Two-sided bounds on the ionization energies of N,N-dimethylformamide

N,N-Dimethylformamide, C₃H₇NO, has the SMILES CN(C)C=O, whose order numbers its heavy atoms. The conformer taken has these (x, y, z) in Å and their images under x → −x: C1 (0, −0.03, 1.38), N2 (0, 0.14, −0.07), C3 (0, −1.05, −0.89), C4 (0, 1.40, −0.61), O5 (0, 2.45, 0.02), H on C1 (−0.89, −0.58, 1.70), H on C1 (0, 0.96, 1.83), H on C3 (−0.89, −1.66, −0.70), H on C3 (0, −0.76, −1.95), H on C4 (0, 1.37, −1.71). Ĥ is the Coulomb Hamiltonian of 8 electrons (32 more are frozen) in 8 orbitals: 15a′² 3a″² 16a′² 4a″² of Hartree–Fock (RHF) in cc-pVDZ, and the span of their 4 most occupied MP2 natural virtuals. Its rounded integrals define a finite-basis problem, not the continuum one. Energies are in eV, with totals counted from E(RHF) = −247.008 Eh. The Fock levels are 15a′ −14.60 (37% on H), 3a″ −14.23 (44% on O5), 16a′ −11.45 (76% on O5), 4a″ −10.07 (54% on N2), 5a″ 10.07 (58% on C4), 17a′ 17.02 (50% on H), 18a′ 24.80 and 6a″ 28.22. Percentages are uncertified weights of orbitals on atoms (all H together) and, below, of vectors in excitations i → a of the RHF determinant (only the largest are listed).

ψ is the lowest of 900 ¹A′ states (in Cs). Bound the vertical ionization energies I₁ ≤ I₂ ≤ …, counted within each symmetry, to ²A″ and ²A′ states of C₃H₇NO⁺ in the same orbitals, with trial spaces of up to n + 1 holes and n particles (1h, 2h1p, …) and sharp floors under higher levels. Bounds are rounded outwards. Widths are taken from the printed bounds; other table entries, intermediate steps and diagnostics use unrounded values.

As exceptions, the intervals for I + ε and comparisons between bounds come from the printed numbers. In the tables, the Ritz value θ₁ is an upper bound, and so is rounded up.

A converged Temple bound fixes ψ's energy at −1.6178. Counted from there, Ritz values θ_j are upper bounds on I_j. Let W be the Gram matrix of their residuals, with W₁₁ = σ₁². Let β_m be level m + 1, rounded down after an untimed diagonalization and proved by a Cholesky factorization, so that I_(m+1) ≥ β_m. If θ_m < β_m, the eigenvalues of the m×m matrix θ_j δ_jk − W_jk/√((β_m − θ_j)(β_m − θ_k)) are lower bounds on I₁ to I_m (Lehmann; Temple for m = 1).

²A″ has 1176 states, beginning with 93% 4a″ hole, 87% 3a″ hole, 57% 4a″² → 5a″ and 81% 16a′² → 5a″, and β₁ = 13.19, β₂ = 21.11 and β₃ = 22.97. The bare 4a″ hole has θ = 10.066 + 1.618, and 33% of its variance is from 2h1p terms; its largest part is 14% 3a″ 16a′ 4a″ → 5a″ 18a′. At 3h2p, θ₁ = 9.599, θ₂ = 13.281, W₁₁ = 4.828, W₂₂ = 5.901 and |W₁₂| = 0.1371. Temple gives I₁ ≥ 9.599 − 4.828/(13.19 − 9.599) ≈ 8.25. For m = 2 the diagonal is 9.599 − 4.828/11.511 = 9.18 and 13.281 − 5.901/7.829 = 12.53, and the coupling 0.1371/√(11.511×7.829) = 0.0144, so I₁ ≥ 9.17 and I₂ ≥ 12.52.
space | size | ms | θ₁ | σ₁ | I₁ ≥ (m = 1) | I₁ ≥ (m = 2) | I₁ ≥ (m = 3) | I₂ without β₁
1h | 2 | 5 | 11.69 | 9.19 | −44.44 | −1.14 | – | [2.74, 15.85]
2h1p | 34 | 5 | 10.57 | 6.92 | −7.73 | 3.96 | −21.63 | [9.01, 14.28]
3h2p | 206 | 9 | 9.60 | 2.20 | 8.25 | 9.17 | 9.21 | [12.52, 13.29]
4h3p | 588 | 42 | 9.55 | 1.15 | 9.18 | 9.43 | 9.44 | [13.07, 13.22]
5h4p | 970 | 92 | 9.5342 | 0.242 | 9.5181 | 9.5290 | 9.5297 | [13.1907, 13.1956]
6h5p | 1142 | 120 | 9.5337 | 0.0698 | 9.5323 | 9.5332 | 9.5332 | [13.1946, 13.1952]
At 5h4p, m = 3 is 3.6 times as tight as Temple.

²A′ has 1176 states, beginning with 92% 16a′ hole, 96% 15a′ hole, 92% 16a′ 4a″ → 5a″ and 78% 16a′ 4a″ → 5a″, and β₁ = 14.53, β₂ = 18.86 and β₃ = 21.78. The bare 16a′ hole has θ = 11.454 + 1.618, and 49% of its variance is from 2h1p terms; its largest part is 17% 16a′² → 18a′. At 2h1p, Temple gives I₁ ≥ 11.214 − 5.514²/(14.53 − 11.214) ≈ 2.04.
space | size | ms | θ₁ | σ₁ | I₁ ≥ (m = 1) | I₁ ≥ (m = 2) | I₁ ≥ (m = 3) | I₂ without β₁
1h | 2 | 3 | 13.08 | 9.94 | −54.72 | −12.86 | – | [−3.99, 16.23]
2h1p | 34 | 3 | 11.22 | 5.51 | 2.04 | −9.40 | −5.93 | [7.23, 16.03]
3h2p | 206 | 3 | 10.53 | 2.48 | 8.98 | 9.78 | 9.97 | [14.12, 14.58]
4h3p | 588 | 17 | 10.440 | 0.787 | 10.287 | 10.365 | 10.384 | [14.26, 14.56]
5h4p | 970 | 79 | 10.4327 | 0.245 | 10.4180 | 10.4255 | 10.4273 | [14.5299, 14.5330]
6h5p | 1142 | 160 | 10.4322 | 0.0418 | 10.4316 | 10.4319 | 10.4319 | [14.5319, 14.5329]
At 3h2p, m = 3 is 2.8 times as tight as Temple. At 2h1p, m = 2 is 2.2 times looser than Temple.

The best bounds, including those from β, compare with Koopmans' theorem (ε is the Fock level, as rounded) as follows, for the distinct tabulated levels enclosed to within 2 eV:
state | largest part | I | width/I | Koopmans' −ε | I + ε
1 ²A″ | 93% 4a″ hole | [9.5332, 9.5337] | 0.0052% | 10.07 | [−0.5368, −0.5363]
1 ²A′ | 92% 16a′ hole | [10.4319, 10.4322] | 0.0029% | 11.45 | [−1.0181, −1.0178]
2 ²A″ | 87% 3a″ hole | [13.1946, 13.1952] | 0.0045% | 14.23 | [−1.0354, −1.0348]
2 ²A′ | 96% 15a′ hole | [14.5319, 14.5329] | 0.0069% | 14.60 | [−0.0681, −0.0671]